Stability against breakup of α α p̄ K⁻ π⁻

Five point charges move in continuous three-dimensional space, with H = Σ pᵢ²/2mᵢ + Σᵢ<ⱼ qᵢqⱼ/rᵢⱼ and ħ = 1. Particles 1 to 5 are α, α, p̄, K⁻, π⁻, with charges +2, +2, −1, −1, −1 and masses 35.28, 35.28, 8.88, 4.672, 1.321 in muon masses, so that energies are in muonic hartree. Only Coulomb forces act, and nothing decays. E is the bottom of the spectrum, at zero total momentum, with identical particles symmetric in space. Labels such as 13 name groups of particles. Is there a bound state, and by how much?

All bounds are rounded outwards (lower ones down, upper ones up), with T and the required −V rounded up. Percentages come from the printed numbers and, except the first trial function's, are rounded down.

By the HVZ theorem the continuum starts at the lowest breakup into two fragments. A trial energy proves binding only against lower bounds on those. A fragment with no attraction counts as 0, and a pair with attraction −g/r and ν = 1/mᵢ + 1/mⱼ has −g²/(2ν). Triples are bounded below by a verified local energy (Barta) or by their pairs, and quadruples by a splitting into triples. Upper bounds come from Gaussians or from their own breakups. Rounded outwards:
13 (α p̄), 23: g = 2, ν = 1/35.28 + 1/8.88, energy [−14.1887, −14.1886]
14 (α K⁻), 24: g = 2, ν = 1/35.28 + 1/4.672, energy [−8.2514, −8.2513]
15 (α π⁻), 25: g = 2, ν = 1/35.28 + 1/1.321, energy [−2.5467, −2.5466]
123 (α α p̄): [−14.2092, −14.1886], not shown to be below its pair 13
124 (α α K⁻): [−8.2644, −8.2513], not shown to be below its pair 14
125 (α α π⁻): [−2.5508, −2.5466], not shown to be below its pair 15
134 (α p̄ K⁻), 234: [−16.9540, −16.9143], at least 19% below its pair 13
135 (α p̄ π⁻), 235: [−14.8783, −14.8490], at least 4.6% below its pair 13
145 (α K⁻ π⁻), 245: [−8.9704, −8.9515], at least 8.4% below its pair 14
1234 (α α p̄ K⁻): [−22.8984, −22.4400]
1235 (α α p̄ π⁻): [−17.2780, −16.7353]
1245 (α α K⁻ π⁻): [−11.1128, −10.7979]
1345 (α p̄ K⁻ π⁻), 2345: [−17.1054, −16.9143]

The breakups, up to symmetry, are:
fragments | their charges | energy
145 + 23 | 0, +1 | [−23.1591, −23.1401]
135 + 24 | 0, +1 | [−23.1297, −23.1003]
1234 + 5 | +2, −1 | [−22.8984, −22.4400]
134 + 25 | 0, +1 | [−19.5007, −19.4609]
1345 + 2 | −1, +2 | [−17.1054, −16.9143]
1235 + 4 | +2, −1 | [−17.2780, −16.7353]
123 + 45 | +3, −2 | [−14.2092, −14.1886]
1245 + 3 | +2, −1 | [−11.1128, −10.7979]
124 + 35 | +3, −2 | [−8.2644, −8.2513]
125 + 34 | +3, −2 | [−2.5508, −2.5466]
345 + 12 | −3, +4 | 0
The lowest is 145 + 23.

A first trial function is exp(−Σ aᵢⱼrᵢⱼ²), with a₁₃ = a₂₃ = 12, a₁₄ = a₂₄ = 7.1, a₁₅ = a₂₅ = 0.84 and the rest zero. Its kinetic energy is (3/2)Σaν ≈ (3/2)(2 × 12 × 0.1410 + 2 × 7.1 × 0.2424 + 2 × 0.84 × 0.7853) ≈ 12.22. Each ⟨1/r⟩ is √(8/(πΩ)), where Ω is the pair's resistance in a network of conductances aᵢⱼ: Ω₁₂ = 0.1003, Ω₁₃ = Ω₂₃ = 0.06674, Ω₁₄ = Ω₂₄ = 0.09550, Ω₁₅ = Ω₂₅ = 0.6203, Ω₃₄ = 0.1121, Ω₃₅ = 0.6369, Ω₄₅ = 0.6657. The potential energy is 4 × 5.039 − 4 × 6.177 − 4 × 5.164 − 4 × 2.026 + 4.766 + 2.000 + 1.956 ≈ −24.59. The total, about −12.37, is 47% short of −23.1591.

Sums of such Gaussians, symmetrized and with every aᵢⱼ locally optimized as a random search adds terms, under a growing cap on their widths, give in ball arithmetic the upper bounds U. Margins are relative, and rounded down.
Gaussians | U | margin below −23.1591 | below −23.1401 (no proof) | seconds
1 | −19.59 | −15.5% | −15.4% | 0.2
4 | −22.57 | −2.55% | −2.47% | 0.9
12 | −23.03 | −0.558% | −0.476% | 2.7
35 | −23.1310 | −0.122% | −0.0394% | 5.6
100 | −23.2052 | 0.199% | 0.281% | 13
300 | −23.2187 | 0.257% | 0.339% | 47

U first passes −23.1591 with 100 Gaussians. The system is bound, by at least 0.0596. A separate splitting of H into triples gives E ≥ −28.335, so the binding energy is at most 5.20.

In the last trial state (⟨1/r⟩ is rounded so as to raise the energy, and ⟨r⟩ is uncertified):
pairs | qᵢqⱼ | ⟨1/r⟩ | ⟨r⟩ | ⟨r⟩ of the pair alone
12 | +4 | 0.60801 | 1.81 | –
13, 23 | −2 | 7.3922 | 0.960 | 0.106
14, 24 | −2 | 4.4079 | 1.00 | 0.182
15, 25 | −2 | 1.1002 | 1.40 | 0.589
34 | +1 | 0.60893 | 1.82 | –
35 | +1 | 1.0057 | 1.48 | –
45 | +1 | 1.1177 | 1.34 | –
Its potential energy is thus V ≤ −46.436, and its kinetic energy is found to be T ≤ 67.915/m₁ + 67.915/m₂ + 100.52/m₃ + 33.701/m₄ + 1.1050/m₅. For other masses the same state, best dilated, gives E ≤ −V²/(4T). That proves binding if it's below each breakup whose fragments don't have opposite charges, since a 1/r tail binds any that do. For a fragment of three or more, lighter particles keep the lower bound, and ones f times as heavy at worst multiply it by f. For example:
change | T | E ≤ | those breakups ≥ | verdict
m₁ × 0.97 | 23.280 | −23.156 | −23.160 (145 + 23) | undecided
m₁ × 1.03 | 23.164 | −23.272 | −23.576 (135 + 24) | undecided
m₃ × 0.97 | 23.570 | −22.871 | −23.130 (135 + 24) | undecided
m₃ × 1.03 | 22.891 | −23.549 | −23.576 (135 + 24) | undecided
m₄ × 0.97 | 23.443 | −22.995 | −23.160 (13 + 245) | undecided
m₄ × 1.03 | 23.010 | −23.427 | −23.429 (13 + 245) | undecided
m₅ × 0.97 | 23.246 | −23.190 | −23.160 (13 + 245) | bound
m₅ × 1.03 | 23.196 | −23.240 | −23.576 (135 + 24) | undecided
m₁ and m₂ × 0.97 | 23.339 | −23.097 | −23.100 (135 + 24) | undecided
m₁ and m₂ × 1.03 | 23.108 | −23.328 | −23.605 (135 + 24) | undecided
At the original masses it's enough that −V ≥ 46.380 > √(4 × 23.220 × 23.1591). The repulsions add up to at most 5.165 and can only raise thresholds, so they could all be 1.0% stronger.